Spectral gap of a quantum graph with eleven vertices and 18 wires

The wires are AD, AG, AH, CD, CE, CF, EJ, IK of length 1; AB, BC, BD, BE, DG, FH, FJ, GH, HI, IJ of length 2. The Hamiltonian is −d²/dx², with ψ continuous and outgoing slopes that add up to zero at each vertex, so λ₁ = 0. Bound the gap λ₂. How far does it rise when two vertices are merged?

Bounds are rounded outwards (lower ones down, upper ones up). Percentages and ratios come from the printed bounds.

Cutting IK disconnects the graph, so rearrangement compares it only with an interval of the same length 28 (Nicaise): λ₂ ≥ π²/784 ≥ 0.0125.

From above, take ψ linear on each wire, with A = −3, B = −4, C = −2, D = −4, E = 0, F = 1, G = −3, H = 1, I = 10, J = 4, K = 12.

wire | ℓ | ∫ψ′² | ∫ψ | ∫ψ²
AB | 2 | 1/2 | −7 | 74/3
AD | 1 | 1 | −7/2 | 37/3
AG | 1 | 0 | −3 | 9
AH | 1 | 16 | −1 | 7/3
BC | 2 | 2 | −6 | 56/3
BD | 2 | 0 | −8 | 32
BE | 2 | 8 | −4 | 32/3
CD | 1 | 4 | −3 | 28/3
CE | 1 | 4 | −1 | 4/3
CF | 1 | 9 | −1/2 | 1
DG | 2 | 1/2 | −7 | 74/3
EJ | 1 | 16 | 2 | 16/3
FH | 2 | 0 | 2 | 2
FJ | 2 | 9/2 | 5 | 14
GH | 2 | 8 | −2 | 14/3
HI | 2 | 81/2 | 11 | 74
IJ | 2 | 18 | 14 | 104
IK | 1 | 4 | 11 | 364/3
all | 28 | 136 | −1 | 1414/3

With its mean removed, λ₂ ≤ 136/(1414/3 − (−1)²/28) = 11424/39589 ≤ 0.2886.

On all such functions, ∫ψ′² − 0.27∫ψ² has the diagonal (3.05, 1.28, 3.05, 2.46, 2.14, 1.55, 1.55, 1.87, 1.55, 1.55, 0.91) and the off-diagonals −1.045 for ℓ = 1 and −0.59 for ℓ = 2. Of its pivots 3.05, 1.17, 2.75, 0.804, −0.339, 5.51, 2.56, 2.43, 1.41, 0.788, 0.055, one is negative, so these functions' gap exceeds 0.27. The rest of a general ψ vanishes at the vertices, adds its energy without a cross term, and costs at least π²/4. By Cauchy–Schwarz, 1/λ₂ ≤ 1/0.27 + 4/π², so λ₂ ≥ 0.2433. Dividing the wires into equal elements, the same two arguments give:

length | nodes | lower | upper | width/upper | time
1 | 21 | 0.2670 | 0.2745 | 2.7% | 8 ms
1/2 | 49 | 0.2680 | 0.2700 | 0.74% | 5 ms
1/4 | 105 | 0.26832 | 0.26879 | 0.17% | 10 ms
1/8 | 217 | 0.26838 | 0.26851 | 0.048% | 50 ms

On a wire of length ℓ, a solution of energy k² is fixed by its end values, which allows an exact count. The number of levels below k² is Σ⌊kℓ/π⌋ plus the number of negative Gaussian pivots of the vertex matrix with diagonal Σ cot kℓ and off-diagonals −1/sin kℓ.

Here every kℓ is below π, so only the pivots count.

k | pivots, A to K | count
0.51807 | 5.86, 2.14, 5.22, 1.28, −2.03, 5.69, 4.15, 4.17, 2.61, 1.34, 7.7×10⁻⁵ | 1
0.51808 | 5.86, 2.14, 5.22, 1.28, −2.04, 5.69, 4.15, 4.17, 2.61, 1.34, −3.7×10⁻⁶ | 2

The count alone gives 0.268396 ≤ λ₂ ≤ 0.268407, and its lower bound is 21 times the first one.

Merging is one constraint, so the new gap lies between λ₂ and λ₃. The same count gives λ₃ ≤ 0.3762, and is repeated for eight of the 55 pairs, starting where the trial ψ differs most.

merged | trial ψ at its vertices | new λ₂ ≥ | new λ₂ ≤ | change of midpoint
B with K | −4, 12 | 0.35745 | 0.35746 | +33%
A with I | −3, 10 | 0.37317 | 0.37318 | +39%
F with I | 1, 10 | 0.32511 | 0.32512 | +21%
C with J | −2, 4 | 0.33958 | 0.33959 | +27%
A with H | −3, 1 | 0.30911 | 0.30912 | +15%
C with F | −2, 1 | 0.28469 | 0.28470 | +6.1%
C with E | −2, 0 | 0.27731 | 0.27732 | +3.3%
D with G | −4, −3 | 0.26904 | 0.26905 | +0.24%

Among these, the largest rise is 39%, for A with I.